Free energy of the Ising antiferromagnet in a field on the simple cubic lattice

The infinite simple cubic lattice has a site at each integer (x,y,z). Bonds join sites that differ by (1,0,0), (0,1,0) or (0,0,1). Each site has a spin + or −, and δᵢⱼ is 1 for equal spins and 0 otherwise, while uᵢ is 1 for + and 0 for −. The Boltzmann weight has a factor (3/4)^δᵢⱼ for each bond and (4/3)^uᵢ for each site. Up to a shift of the energy's zero, that is H = −ΣJσᵢσⱼ − hΣσᵢ with βJ = −0.144 and βh = 0.144. Z sums these weights on a box of N sites with free boundaries. Bound p = lim (ln Z)/N, which is −βf per site.

Bounds are rounded outwards (lower ones down, upper ones up). Gaps and percentages come from the printed numbers, unless stated otherwise.

Give the states +, − independent probabilities (6/11, 5/11) on every site. By Gibbs–Bogoliubov, p is at least any state's entropy plus its mean log weight, here 0.6890 + (183/121) ln(3/4) + (6/11) ln(4/3), so p ≥ 0.4108.

Order the sites by z, then y, then x, and write the weight as a product of one factor W per site, which depends on that site and on a few earlier ones, its shield. Summing over the last site turns its W into a number R(shield), and so on backwards, so each site multiplies Z by between min R and max R. Moving a positive factor from some sites in one W to their translates in another leaves p unchanged, and can make R more even. Site 0 is the origin, and its shield is the first k of 1, 2, … = (−1,0,0), (0,−1,0), (0,0,−1), (1,−1,0), (0,1,−1), (1,0,−1), (1,1,−1), (2,−1,0), (0,2,−1), (−1,1,−1), (2,0,−1), (1,2,−1), (2,1,−1), (−2,0,0).

With nothing moved, only the sites that interact with site 0 matter.
W = (3/4)^(−u₀ + δ₀₁ + δ₀₂ + δ₀₃), so R(++−) = R(+−+) = R(−++) = 2×3/4 = 3/2, R(−−−) = 4/3 + 27/64 = 337/192, and otherwise R = 25/16.
Hence 3/2 ≤ e^p ≤ 337/192, and 0.405 ≤ p ≤ 0.563.

At k = 3, move factors from 1 to 0; 2 to 0 and 3 to 0.
W = (3/4)^(−u₀ + δ₀₁ + δ₀₂ + δ₀₃) · (34/35)^(3u₀ − u₁ − u₂ − u₃), so R(+++) = 0.5625 + 1.0909 ≈ 1.653, R(++−) = R(+−+) = R(−++) = 0.7286 + 0.7948 ≈ 1.523, R(+−−) = R(−+−) = R(−−+) = 0.944 + 0.579 = 1.523, R(−−−) = 1.222 + 0.422 = 1.644.
Hence, rounding outwards, 1.522 ≤ e^p ≤ 1.654, and 0.420 ≤ p ≤ 0.504.

At k = 5, move factors from 1,2 to 0,4; 2,3 to 0,5; 1 to 0; 2 to 0 and 3 to 0.
W = (3/4)^(−u₀ + δ₀₁ + δ₀₂ + δ₀₃) · (23/22)^(δ₀₄ + δ₀₅ − δ₁₂ − δ₂₃) · (28/29)^(2u₀ − u₁ − u₃) · (45/46)^(u₀ − u₂). The 32 sums run from R(+−−−−) = 0.9035 + 0.6091 ≈ 1.513 to R(+−+−−) = 0.734 + 0.879 = 1.613.
Hence, rounding outwards, 1.512 ≤ e^p ≤ 1.614, and 0.413 ≤ p ≤ 0.479.

Next, arbitrary moved factors are optimized for each side separately, the lower one by a local search. The upper bound is then the Markov entropy decomposition, which replaces the entropy per site by that of a site given its shield. Gaps are relative to Δ = p − 0.4055, the gain over uniformly random states, which is 0.0382 at the midpoint of the best bounds.
k | shield states | p ≥ | p ≤ | gap/Δ | time
3 | 8 | 0.420 | 0.501 | 212% | 0.1 s
4 | 16 | 0.420 | 0.473 | 139% | 0.1 s
5 | 32 | 0.421 | 0.469 | 126% | 0.1 s
6 | 64 | 0.434 | 0.454 | 52% | 0.1 s
8 | 256 | 0.434 | 0.453 | 50% | 0.3 s
10 | 1,024 | 0.4385 | 0.4485 | 26% | 0.8 s
12 | 4,096 | 0.4407 | 0.4464 | 15% | 3 s
14 | 16,384 | 0.4411 | 0.4463 | 14% | 30 s

Adding (1,0,−1) at k = 6 divides the gap by 2.4, while adding (0,1,−1) at k = 5 removes 9.4% of it. The Bethe approximation, 0.4416, is not excluded by the bounds. At k = 8, the upper bound is 0.563 with nothing moved, 0.501 with one-site factors and 0.453 with pairs, as with all factors. Leaving one site that doesn't interact with site 0 out of the k = 8 shield raises the unrounded upper bound by these shares of Δ: (1,−1,0) 37%, (0,1,−1) 33%, (1,0,−1) 37%, (1,1,−1) 0.17%, (2,−1,0) 0.12%.

The local distribution that attains the k = 14 upper bound has, uncertified, ⟨δᵢⱼ⟩ = 0.409 and ⟨uᵢ⟩ = 0.535, against 0.504 and 0.545 in the product state. With the weight (4/3)^(uᵢ) changed to w^(uᵢ), w = 10/9 gives p ≤ 0.3508 and w = 8/5 gives p ≤ 0.5459. As p is convex in ln w, with slope ⟨uᵢ⟩, chords to p ≥ 0.4411 prove 0.495 ≤ ⟨uᵢ⟩ ≤ 0.575, averaged over sites.